Hydrogen in a hard sphere with an axial octupole and an electric field

In atomic units and without spin, H = ½p² − 1/r + 10(2z³ − 3x²z − 3y²z) + 20z in the continuum ball r < 1, with ψ = 0 at its wall. Enclose E, the lowest level with L_z = 1. Levels are counted within that sector.

Bounds are rounded outwards (lower ones and floors down, upper ones up). Gaps come from the printed numbers.

Split off U = 10(2z³ − 3x²z − 3y²z) + 20z, which is at least −20 − 20 = −40 in the ball. The rest separates, and local energies bound its first levels:
level | orbital | at least | with U = −40
1 | 2p | 8.22 | −31.78
2 | 3d | 14.96 | −25.04
3 | 4f | 22.89 | −17.11
4 | 3p | 27.47 | −12.53
5 | 5g | 32.03 | −7.97
6 | 4d | 39.31 | −0.69
7 | 6h | 42.37 | 2.37
8 | 5f | 52.39 | 12.39
9 | 7i | 53.91 | 13.91
10 | 4p | 56.75 | 16.75
11 | 8k | 66.62 | 26.62

Try f = r(1 − r)Y(1, 1), where Y(ℓ, m) are normalized spherical harmonics with Condon–Shortley signs.
  (2z³ − 3x²z − 3y²z)Y(1, 1) = r³[−(6√5/35)Y(2, 1) + (2√30/21)Y(4, 1)], and ⟨r³⟩ = 7/24.
  zY(1, 1) = r[(√5/5)Y(2, 1)], and ⟨r⟩ = 5/8.
With ⟨½p²⟩ = 21/2 and ⟨1/r⟩ = 7/4, E ≤ 10.5 − 1.75 ≤ 8.75, and the variance is 55.85. Temple's bound E ≥ ⟨H⟩ − variance/(ρ − ⟨H⟩) needs a floor ρ under level 2 but above ⟨H⟩, and −25.04 is too low.

To raise it, replace U by sU − 40(1 − s), so that every level rises with s. A floor ρ for one level then stays valid at larger s. There, each negative root of (H − ρ)v = μ(H − ρ)²v in a basis gives a floor ρ + 1/μ for one of the levels below (Lehmann). With 105 polynomials, and each s chosen beforehand from their Ritz values:
s | floor used | new floors, from level 1 | seconds, given the matrices
0.2 | 26.62 for level 11 | −23.90, −17.17, −9.16, −4.59, 0.02, 7.23, 10.39, 20.31, 21.96, 24.73 | 0.007
0.25 | 24.73 for level 10 | −21.97, −15.24, −7.19, −2.62, 2.02, 9.18, 12.40, 22.26, 23.99 | 0.007
0.45 | 22.26 for level 8 | −14.39, −7.68, 0.61, 5.20, 9.97, 16.91, 20.44 | 0.006
0.5 | 20.44 for level 7 | −12.54, −5.82, 2.55, 7.14, 11.95, 18.83 | 0.006
0.65 | 18.83 for level 6 | −7.11, −0.31, 8.30, 12.94, 17.87 | 0.004
0.75 | 17.87 for level 5 | −3.58, 3.33, 12.10, 16.78 | 0.006
0.85 | 16.78 for level 4 | −0.14, 6.95, 15.87 | 0.007
1 | 15.87 for level 3 | 4.85, 12.34 | 0.006
With ρ = 12.34 as the floor for level 2, the single function f gives about 8.750 − 55.85/3.59, so E ≥ −7. Two orthogonal functions, each normalized, do better:
function | row of H | row of H² | coefficient
r(1 − r)Y(1, 1) | 8.750, 4.514 | 132.42, 116.05 | 5
r²(1 − r)Y(2, 1) | 4.514, 16.500 | 116.05, 490.95 | −1
That mixture has ⟨H⟩ ≈ 190.11/26 ≈ 7.312, ⟨H²⟩ ≈ 2640.95/26 ≈ 101.58 and variance 48.1, so −2.3 ≤ E ≤ 7.4.

Lehmann's lower bound is Temple's for the best mixture. Here it and Ritz's upper bound use polynomials in r, x, y and z that vanish at the wall, and Δ ≈ 7.48 is the distance to level 2.
degree | functions | Lehmann from 12.34 | Ritz | gap/Δ | seconds, given the matrices
2 | 1 | −7 | 9 | 2.1 | 0.003
3 | 3 | 3.4 | 6.5 | 0.41 | 0.003
4 | 6 | 4.72 | 5.56 | 0.11 | 0.004
5 | 10 | 4.80 | 5.12 | 0.043 | 0.004
6 | 15 | 4.845 | 4.933 | 0.012 | 0.004
8 | 28 | 4.8578 | 4.8624 | 6.1e-4 | 0.004
10 | 45 | 4.85828 | 4.85885 | 7.6e-5 | 0.005
12 | 66 | 4.858692 | 4.858749 | 7.6e-6 | 0.007
15 | 105 | 4.85874673 | 4.85874687 | 1.9e-8 | 0.009
The first floor, −25.04, is below E itself.

The best function has ⟨2z³ − 3x²z − 3y²z⟩ ≈ 0.00329 (f has 0) and ⟨z⟩ ≈ −0.371 (f has 0), and its largest weights are 0.5972 on Y(1, 1), 0.2958 on Y(2, 1), 0.0778 on Y(3, 1), 0.0229 on Y(4, 1) and 0.0052 on Y(5, 1) (uncertified).

Scaling the applied fields:
factor | steps in s | level 2's floor before | after | lower | upper
0.1 | 1 | 10.96 | 14.93 | 8.1939 | 8.1940
0.3 | 2 | 2.96 | 14.67 | 7.9565 | 7.9566
0.7 | 6 | −13.04 | 13.52 | 6.6725 | 6.6726
1 | 8 | −25.04 | 12.34 | 4.8587 | 4.8588
At factor 1.3 no bound was found.